Lattice gas on the Shastry–Sutherland lattice, with V₁, V₂, V₅ and W

The infinite Shastry–Sutherland lattice has sites (1,−2), (−2,−1), (2,1), (−1,2), repeated with periods (6,0) and (0,6), with metric R² = x² + y². Each site has an occupation n = 0 or 1, and H = Σ V nᵢnⱼ + Σ W nᵢnⱼnₖ, counting each pair once, with couplings labelled by symmetry class. W acts on every image of the triangle (2,1), (−1,2), (1,4) (1 per site).

class | R² | example | pairs per site
1 | 8 | (4,−1) to (2,1) | 1/2
2 | 10 | (2,1) to (−1,2) | 2
5 | 34 | (1,−2) to (−4,1) | 2

Bound the least energy per site E₀ at each density θ from 0 to 1, for (V₁, V₂, V₅, W) = (12, 3, −2, 4), (12, 9, 2, 2), (6, 1, 1, 3), (6, 2, 1, 2), (6, 3, 1, −2), (6, 3, 3, 1), (20, 7, 5, 7), (6, 3, 1, −3), (12, 2, 7, −2) and (6, 2, 1, −2).

With spatial averages θ = ⟨n⟩, P = ⟨nᵢnⱼ⟩ and T = ⟨nᵢnⱼnₖ⟩, the energy per site is E = (1/2)V₁P₁ + 2V₂P₂ + 2V₅P₅ + WT. An inequality that holds in every state of a small cluster can be averaged over all the cluster's symmetry images. That makes it a linear constraint on these moments in any configuration, periodic or not. Below, a, b, c, … are the values on a cluster's sites, in order, and brackets give the classes of their pairs. Coexisting domains of two structures attain the chord between their points (θ, E). Kanamori's method proves a chord to be E₀ by writing E minus the chord as a sum of nonnegative terms.

For (12, 3, −2, 4), E = 6P₁ + 6P₂ − 4P₅ + 4T. A search of periodic cells suggests these structures, with moments (θ, P₁, P₂, P₅, T):
I: the empty lattice; (0, 0, 0, 0, 0); E = 0
II: particles only where y ≡ 1, 5 mod 9 (12-site cell); (1/3, 0, 0, 1/6, 0); E = −2/3
III: particles only where x ≡ 1 mod 3 (4-site cell); (1/2, 0, 1/4, 1/4, 0); E = 1/2
IV: vacancies only where y ≡ 1, 5 mod 9 (12-site cell); (2/3, 1/3, 1/3, 1/2, 0); E = 2
V: the full lattice; (1, 1, 1, 1, 1); E = 12

On the triangle a (4,−1), b (−1,2), c (1,4) [bc in class 1; ab, ac in 5], the integer N = b+c−a has ⟨N⟩ = θ and ⟨N²⟩ = 3θ + 2P₁ − 4P₅, so N(N−1) ≥ 0 gives L₁ = θ + P₁ − 2P₅ ≥ 0.
Chord I–II is exact, as E + 2θ = 2L₁ + 4P₁ + 6P₂ + 4T ≥ 0.
On the triangle a (2,1), b (−1,2), c (1,4) [bc in 1; ab, ac in 2], (a+b+c−1)(a+b+c−2) ≥ 0 gives L₂ = 1 − 3θ + P₁ + 2P₂ ≥ 0.
Chord II–III is exact, as E − (7θ − 3) = 2L₁ + 3L₂ + P₁ + 4T ≥ 0.
On (4,−1), (2,1) [in class 1], L₃ = ⟨(1−a)(1−b)⟩ = 1 − 2θ + P₁ ≥ 0.
Chord III–IV is exact, as E − (9θ − 4) = 2L₁ + 3L₂ + L₃ + 4T ≥ 0.
On (2,1), (−1,2) [in class 2], L₄ = ⟨(1−a)(1−b)⟩ = 1 − 2θ + P₂ ≥ 0.
On (2,1), (−1,2), (1,4) [ab, ac in class 2; abc in T], L₅ = ⟨a(1−b)(1−c)⟩ = θ − 2P₂ + T ≥ 0.
Chord IV–V is exact, as E − (30θ − 18) = 2L₁ + 4L₃ + 14L₄ + 4L₅ ≥ 0.

So at chemical potential μ the ground state has θ = 1/3 for −2 < μ < 7, θ = 1/2 for 7 < μ < 9 and θ = 2/3 for 9 < μ < 30. A linear program at fixed θ also bounds E₀, starting from the range that the one-site moment leaves each term alone (Fréchet's inequalities). The table gives its bound at the θ of II, III and IV as larger clusters are admitted, and the worst gap there, relative to the 74/27 by which IV beats a random arrangement with the same θ, which has E = 128/27.

θ | 1/3 | 1/2 | 2/3 | gap
each term alone (Fréchet) | −4/3 | −2 | 4/3 | 91%
plus L on ≤ 3 sites | −2/3 | 1/2 | 2 | 0

For (12, 9, 2, 2), E = 6P₁ + 18P₂ + 4P₅ + 2T. The candidates are:
I: θ = 0, E = 0
VI: particles only where x − y ≡ 1 mod 3 (4-site cell); (1/4, 0, 0, 0, 0); E = 0
II: θ = 1/3, E = 2/3
VII: particles only where x ≡ 0 mod 2 (4-site cell); (1/2, 1/2, 0, 0, 0); E = 3
IV: θ = 2/3, E = 10
VIII: vacancies only where x − y ≡ 2 mod 3 (4-site cell); (3/4, 1/2, 1/2, 1/2, 1/4); E = 29/2
V: θ = 1, E = 30

Chord I–VI is exact, as E = 6P₁ + 18P₂ + 4P₅ + 2T ≥ 0.
On a (4,−1), b (2,1), c (−1,2), d (1,4) [ab, cd in 1; bc, bd in 2; ac, ad in 5], N = a+b+c+d has ⟨N⟩ = 4θ and ⟨N²⟩ = 4θ + 4P₁ + 4P₂ + 4P₅, so (N−1)(N−2) ≥ 0 gives L₆ = 1 − 4θ + 2P₁ + 2P₂ + 2P₅ ≥ 0.
Chord VI–II is exact, as E − (8θ − 2) = 2L₆ + 2P₁ + 14P₂ + 2T ≥ 0.
Chord II–VII is exact, as E − (14θ − 4) = 2L₂ + 2L₆ + 10P₂ + 2T ≥ 0.
On the sites of L₆, N = a+b+c+d has ⟨N⟩ = 4θ and ⟨N²⟩ = 4θ + 4P₁ + 4P₂ + 4P₅, so (N−2)(N−3) ≥ 0 gives L₇ = 3 − 8θ + 2P₁ + 2P₂ + 2P₅ ≥ 0.
Chord VII–IV is exact, as E − (42θ − 18) = 2L₂ + 10L₄ + 2L₇ + 2T ≥ 0.
Chord IV–VIII is exact, as E − (54θ − 26) = 2L₃ + 18L₄ + 2L₅ + 2L₇ ≥ 0.
On (1,−2), (−4,1) [in class 5], L₈ = ⟨(1−a)(1−b)⟩ = 1 − 2θ + P₅ ≥ 0.
Chord VIII–V is exact, as E − (62θ − 32) = 6L₃ + 22L₄ + 2L₅ + 4L₈ ≥ 0.
So θ = 1/4 for 0 < μ < 8, θ = 1/3 for 8 < μ < 14, θ = 1/2 for 14 < μ < 42, θ = 2/3 for 42 < μ < 54 and θ = 3/4 for 54 < μ < 62. At θ = 1/2 the linear program's bound, with Fréchet's inequalities always kept, drops from 3 to 7/3 without L₂. No other single L matters there.

For (6, 1, 1, 3), E = 3P₁ + 2P₂ + 2P₅ + 3T. The candidates are:
I: θ = 0, E = 0
VI: θ = 1/4, E = 0
III: θ = 1/2, E = 1
IV: θ = 2/3, E = 8/3
VIII: θ = 3/4, E = 17/4
V: θ = 1, E = 10

Chord I–VI is exact, as E = 3P₁ + 2P₂ + 2P₅ + 3T ≥ 0.
Chord VI–III is exact, as E − (4θ − 1) = L₆ + P₁ + 3T ≥ 0.
Chord III–IV is exact, as E − (10θ − 4) = (1/3)L₁ + (1/3)L₅ + (4/3)L₇ + (8/3)T ≥ 0.
Chord IV–VIII is exact, as E − (19θ − 10) = L₃ + 6L₄ + 3L₅ + L₇ ≥ 0.
Chord VIII–V is exact, as E − (23θ − 13) = 3L₃ + 8L₄ + 3L₅ + 2L₈ ≥ 0.
So θ = 1/4 for 0 < μ < 4, θ = 1/2 for 4 < μ < 10, θ = 2/3 for 10 < μ < 19 and θ = 3/4 for 19 < μ < 23. At θ = 2/3 the linear program's bound drops from 8/3 to 7/3 without L₇. No other single L matters there.

For (6, 2, 1, 2), E = 3P₁ + 4P₂ + 2P₅ + 2T. The candidates are:
I: θ = 0, E = 0
VI: θ = 1/4, E = 0
II: θ = 1/3, E = 1/3
III: θ = 1/2, E = 3/2
IV: θ = 2/3, E = 10/3
VIII: θ = 3/4, E = 5
V: θ = 1, E = 11

Chord I–VI is exact, as E = 3P₁ + 4P₂ + 2P₅ + 2T ≥ 0.
Chord VI–II is exact, as E − (4θ − 1) = L₆ + P₁ + 2P₂ + 2T ≥ 0.
Chord II–III is exact, as E − (7θ − 2) = L₂ + L₆ + 2T ≥ 0.
Chord III–IV is exact, as E − (11θ − 4) = L₂ + L₇ + 2T ≥ 0.
Chord IV–VIII is exact, as E − (20θ − 10) = L₃ + 6L₄ + 2L₅ + L₇ ≥ 0.
Chord VIII–V is exact, as E − (24θ − 13) = 3L₃ + 8L₄ + 2L₅ + 2L₈ ≥ 0.
So θ = 1/4 for 0 < μ < 4, θ = 1/3 for 4 < μ < 7, θ = 1/2 for 7 < μ < 11, θ = 2/3 for 11 < μ < 20 and θ = 3/4 for 20 < μ < 24. At θ = 2/3 the linear program's bound drops from 10/3 to 3 without L₇. No other single L matters there.

For (6, 3, 1, −2), E = 3P₁ + 6P₂ + 2P₅ − 2T. The candidates are:
I: θ = 0, E = 0
VI: θ = 1/4, E = 0
II: θ = 1/3, E = 1/3
VII: θ = 1/2, E = 3/2
VIII: θ = 3/4, E = 5
V: θ = 1, E = 9

On the sites of L₅, ⟨ab(1−c) + ac(1−b)⟩ = 2P₂ − 2T, so L₉ = P₂ − T ≥ 0.
Chord I–VI is exact, as E = 2L₉ + 3P₁ + 4P₂ + 2P₅ ≥ 0.
Chord VI–II is exact, as E − (4θ − 1) = L₆ + 2L₉ + P₁ + 2P₂ ≥ 0.
Chord II–VII is exact, as E − (7θ − 2) = L₂ + L₆ + 2L₉ ≥ 0.
On (2,1), (−1,2), (1,4) [bc in 1; ab, ac in 2; abc in T], L₁₀ = ⟨(1−a)(1−b)(1−c)⟩ = 1 − 3θ + P₁ + 2P₂ − T ≥ 0.
Chord VII–VIII is exact, as E − (14θ − 11/2) = L₄ + (1/2)L₇ + L₈ + 2L₁₀ ≥ 0.
Chord VIII–V is exact, as E − (16θ − 7) = L₃ + 2L₄ + 2L₈ + 2L₁₀ ≥ 0.
So θ = 1/4 for 0 < μ < 4, θ = 1/3 for 4 < μ < 7, θ = 1/2 for 7 < μ < 14 and θ = 3/4 for 14 < μ < 16.

For (6, 3, 3, 1), E = 3P₁ + 6P₂ + 6P₅ + T. The candidates are:
I: θ = 0, E = 0
VI: θ = 1/4, E = 0
VII: θ = 1/2, E = 3/2
VIII: θ = 3/4, E = 31/4
V: θ = 1, E = 16

Chord I–VI is exact, as E = 3P₁ + 6P₂ + 6P₅ + T ≥ 0.
Chord VI–VII is exact, as E − (6θ − 3/2) = (3/2)L₆ + 3P₂ + 3P₅ + T ≥ 0.
On the sites of L₁₀, ⟨b(1−a)(1−c) + c(1−a)(1−b)⟩ = 2θ − 2P₁ − 2P₂ + 2T, so L₁₁ = θ − P₁ − P₂ + T ≥ 0.
Chord VII–VIII is exact, as E − (25θ − 11) = 3L₄ + 2L₇ + 2L₈ + L₁₁ ≥ 0.
Chord VIII–V is exact, as E − (33θ − 17) = 3L₃ + 8L₄ + L₅ + 6L₈ ≥ 0.
So θ = 1/4 for 0 < μ < 6, θ = 1/2 for 6 < μ < 25 and θ = 3/4 for 25 < μ < 33.

For (20, 7, 5, 7), E = 10P₁ + 14P₂ + 10P₅ + 7T. The candidates are:
I: θ = 0, E = 0
VI: θ = 1/4, E = 0
VII: θ = 1/2, E = 5
IV: θ = 2/3, E = 13
VIII: θ = 3/4, E = 75/4
V: θ = 1, E = 41

Chord I–VI is exact, as E = 10P₁ + 14P₂ + 10P₅ + 7T ≥ 0.
Chord VI–VII is exact, as E − (20θ − 5) = 5L₆ + 4P₂ + 7T ≥ 0.
Chord VII–IV is exact, as E − (48θ − 19) = 4L₄ + 5L₇ + 7T ≥ 0.
Chord IV–VIII is exact, as E − (69θ − 33) = 18L₄ + 7L₅ + 5L₇ ≥ 0.
Chord VIII–V is exact, as E − (89θ − 48) = 10L₃ + 28L₄ + 7L₅ + 10L₈ ≥ 0.
So θ = 1/4 for 0 < μ < 20, θ = 1/2 for 20 < μ < 48, θ = 2/3 for 48 < μ < 69 and θ = 3/4 for 69 < μ < 89.

For (6, 3, 1, −3), E = 3P₁ + 6P₂ + 2P₅ − 3T. The candidates are:
I: θ = 0, E = 0
VI: θ = 1/4, E = 0
II: θ = 1/3, E = 1/3
VII: θ = 1/2, E = 3/2
V: θ = 1, E = 8

Chord I–VI is exact, as E = 3L₉ + 3P₁ + 3P₂ + 2P₅ ≥ 0.
Chord VI–II is exact, as E − (4θ − 1) = L₆ + 3L₉ + P₁ + P₂ ≥ 0.
Chord II–VII is exact, as E − (7θ − 2) = L₆ + 2L₉ + L₁₀ ≥ 0.
Chord VII–V is exact, as E − (13θ − 5) = 2L₈ + 3L₁₀ ≥ 0.
So θ = 1/4 for 0 < μ < 4, θ = 1/3 for 4 < μ < 7 and θ = 1/2 for 7 < μ < 13. At θ = 1/2 the linear program's bound drops from 3/2 to 5/4 without L₁₀. No other single L matters there.

For (12, 2, 7, −2), E = 6P₁ + 4P₂ + 14P₅ − 2T. The candidates are:
I: θ = 0, E = 0
VI: θ = 1/4, E = 0
IX: particles only where y ≡ 1, 2 mod 9 (12-site cell); (1/3, 0, 1/6, 0, 0); E = 2/3
VII: θ = 1/2, E = 3
X: vacancies only where y ≡ 1, 2 mod 9 (12-site cell); (2/3, 1/3, 1/2, 1/3, 1/3); E = 8
V: θ = 1, E = 22

Chord I–VI is exact, as E = 2L₉ + 6P₁ + 2P₂ + 14P₅ ≥ 0.
On (2,1), (−1,2), (1,4) [bc in class 1; abc in T], L₁₂ = ⟨bc(1−a)⟩ = P₁ − T ≥ 0.
Chord VI–IX is exact, as E − (8θ − 2) = 2L₆ + 2L₁₂ + 10P₅ ≥ 0.
On the sites of L₁, (a+b+c−1)(a+b+c−2) ≥ 0 gives L₁₃ = 1 − 3θ + P₁ + 2P₅ ≥ 0.
On a (4,−1), b (2,1), c (−1,2), d (1,4) [ab, cd in 1; bc, bd in 2; ac, ad in 5; bcd in T], L₁₄ = ⟨abd + abc + acd(1−b) + (1−a)(1−b)(1−c)(1−d)⟩ = 1 − 4θ + 2P₁ + 2P₂ + 2P₅ − T ≥ 0.
Chord IX–VII is exact, as E − (14θ − 4) = 2L₁₃ + 2L₁₄ + 6P₅ ≥ 0.
Chord VII–X is exact, as E − (30θ − 12) = 6L₈ + 2L₁₀ + 4L₁₃ ≥ 0.
Chord X–V is exact, as E − (42θ − 20) = 4L₃ + 14L₈ + 2L₁₀ ≥ 0.
So θ = 1/4 for 0 < μ < 8, θ = 1/3 for 8 < μ < 14, θ = 1/2 for 14 < μ < 30 and θ = 2/3 for 30 < μ < 42. At θ = 1/2 the linear program's bound drops from 3 to 5/2 without L₁₃. No other single L matters there.

For (6, 2, 1, −2), E = 3P₁ + 4P₂ + 2P₅ − 2T. The candidates are:
I: θ = 0, E = 0
VI: θ = 1/4, E = 0
II: θ = 1/3, E = 1/3
III: θ = 1/2, E = 3/2
X: θ = 2/3, E = 3
V: θ = 1, E = 7

Chord I–VI is exact, as E = 2L₉ + 3P₁ + 2P₂ + 2P₅ ≥ 0.
Chord VI–II is exact, as E − (4θ − 1) = L₆ + 2L₉ + P₁ ≥ 0.
Chord II–III is exact, as E − (7θ − 2) = L₁₀ + L₁₄ ≥ 0.
Chord III–X is exact, as E − (9θ − 3) = 2L₁₀ + L₁₃ ≥ 0.
Chord X–V is exact, as E − (12θ − 5) = L₃ + 2L₈ + 2L₁₀ ≥ 0.
So θ = 1/4 for 0 < μ < 4, θ = 1/3 for 4 < μ < 7, θ = 1/2 for 7 < μ < 9 and θ = 2/3 for 9 < μ < 12.

The searches whose results were kept took 0.5 s.